The magnetization curve of the spin-(1, ½, 1, 1) Heisenberg chain with bond pattern J, J, J′, J′

Each cell n ∈ ℤ has spins aₙ, bₙ, cₙ and dₙ of lengths 1, ½, 1 and 1 (ħ = 1), and

H = H₀ − h Sᶻ_total, with H₀ = Σₙ [aₙ·bₙ + bₙ·cₙ − 1.5 (cₙ·dₙ + dₙ·aₙ₊₁)].

Bound M, the ground state's Sᶻ per cell, for h ≥ 0.

Bounds on energies, M and h are rounded outwards (lower ones down, upper ones up). Widths come from the printed bounds.

Let e(h) be the ground-state energy per cell. At h = 2.2, the translates of

K = 0.1 a₁·b₁ + 0.9 a₂·b₂ + b₁·c₁ − 1.5 c₁·d₁ − 1.5 d₁·a₂ − 0.2 aᶻ₁ − 2 aᶻ₂ − 1.1 bᶻ₁ − 1.1 bᶻ₂ − 2.2 cᶻ₁ − 2.2 dᶻ₁

add up to H. The lowest sectors of K begin at −9.610 for total Sᶻ = 2 (40 states), −9.848 for 3 (19), −9.889 for 4 (6) and −9.7 for 5 (1). So e(2.2) ≥ −9.889.

Below, L ≤ e comes in the same way from clusters of up to eight spins, with optimized weights. These are separate certificates, which are not printed, and L(2.2) = −9.84903 improves on the bound from K. A matrix-product state with ⟨H₀⟩ ≤ ε and magnetization m (both rounded safely) gives e ≤ U = ε − hm, rounded up. Reversing all spins shows that M ≥ 0 for h > 0. A ground state at h is a trial state at h′, so (h′ − h)M ≤ U(h) − L(h′), and the best h′ on each side gives the last column. A cluster certificate proves M = 3.5 for h > 2.392.

h | ε | m | U | L | proved M
0 | −4.3482 | 2.5 | −4.3482 | −4.361 | within ±2.51
0.2 | −4.3482 | 2.5 | −4.8482 | −4.8538 | 2.436 to 2.501
0.4 | −4.3482 | 2.5 | −5.3482 | −5.3515 | 2.472 to 2.501
0.6 | −4.3482 | 2.5 | −5.8482 | −5.8502 | 2.486 to 2.501
0.8 | −4.3482 | 2.5 | −6.3482 | −6.3495 | 2.4917 to 2.5006
1 | −4.34822 | 2.5 | −6.84822 | −6.84907 | 2.4950 to 2.5007
1.2 | −4.34822 | 2.5 | −7.34822 | −7.349 | 2.4968 to 2.5009
1.4 | −4.34822 | 2.5 | −7.84822 | −7.849 | 2.4978 to 2.5011
1.6 | −4.34822 | 2.5 | −8.34822 | −8.349 | 2.4985 to 2.5014
1.8 | −4.34822 | 2.5 | −8.84822 | −8.849 | 2.4989 to 2.5021
2 | −4.34822 | 2.5 | −9.34822 | −9.349 | 2.4991 to 2.5041
2.2 | −4.34822 | 2.5 | −9.84822 | −9.84903 | 2.49 to 2.76
2.4 | −2 | 3.5 | −10.4 | −10.4 | 3.5

The trial energy −4.34822 − 2.5h exceeds L(0.2) by at most 0.00558 and L(2.2) by at most 0.00081, so 2.5 − 0.00558/(h − 0.2) ≤ M ≤ 2.5 + 0.00081/(2.2 − h) in between. For 0.55 ≤ h ≤ 1.65, this keeps M within 2.484 to 2.502, where 5/2 is 5/7 of saturation. The trial state at h = 1 has, averaged over n, ⟨aᶻₙ⟩ = 0.946, ⟨bᶻₙ⟩ = −0.380, ⟨cᶻₙ⟩ = 0.946, ⟨dᶻₙ⟩ = 0.989, ⟨aₙ·bₙ⟩ = −0.715, ⟨bₙ·cₙ⟩ = −0.715, ⟨cₙ·dₙ⟩ = 0.973 and ⟨dₙ·aₙ₊₁⟩ = 0.973.

At h = 1.2, the rows 0.8 and 2.2 give (−6.3495 + 7.34822)/0.4 ≤ M ≤ (−7.34822 + 9.84903)/1. That interval depends on the cluster (a run of sites in the order a₁, b₁, c₁, d₁, a₂, …) as follows. The row a₁…b₂ beats the −9.889 of K on the same cluster, because K has simple weights in place of the optimal ones.

best of up to three clusters of each length, by the sum of both L | L(0.8) | L(2.2) | M(1.2) | width, as a part of saturation | time
a₁…a₂ | −6.37 | −9.881 | 2.445 to 2.533 | 2.5% | 0.06 s
a₁…b₂ | −6.368 | −9.8497 | 2.450 to 2.502 | 1.5% | 0.07 s
b₁…d₂ | −6.351 | −9.84903 | 2.4930 to 2.5009 | 0.23% | 0.2 s
first table (up to 8 spins) | −6.3495 | −9.84903 | 2.4968 to 2.5009 | 0.12% | 0.4 s

The rounded table can't prove an exactly flat plateau, but it limits how wide one can be. A state of magnetization M has ⟨H₀⟩ ≥ L + hM for every row of the first table. To be a ground state it must lie at or below every trial energy, which is possible only between the fields listed here for chosen values of M.

M | ⟨H₀⟩ ≥ | lowest h | highest h
1/2 | −4.361 | 0 | (−4.34822 + 4.361)/(2.5 − 0.5) ≤ 0.01
3/2 | −4.361 | 0 | (−4.34822 + 4.361)/(2.5 − 1.5) ≤ 0.02
5/2 | −4.349 | 0 | (−2 + 4.349)/(3.5 − 2.5) ≤ 2.35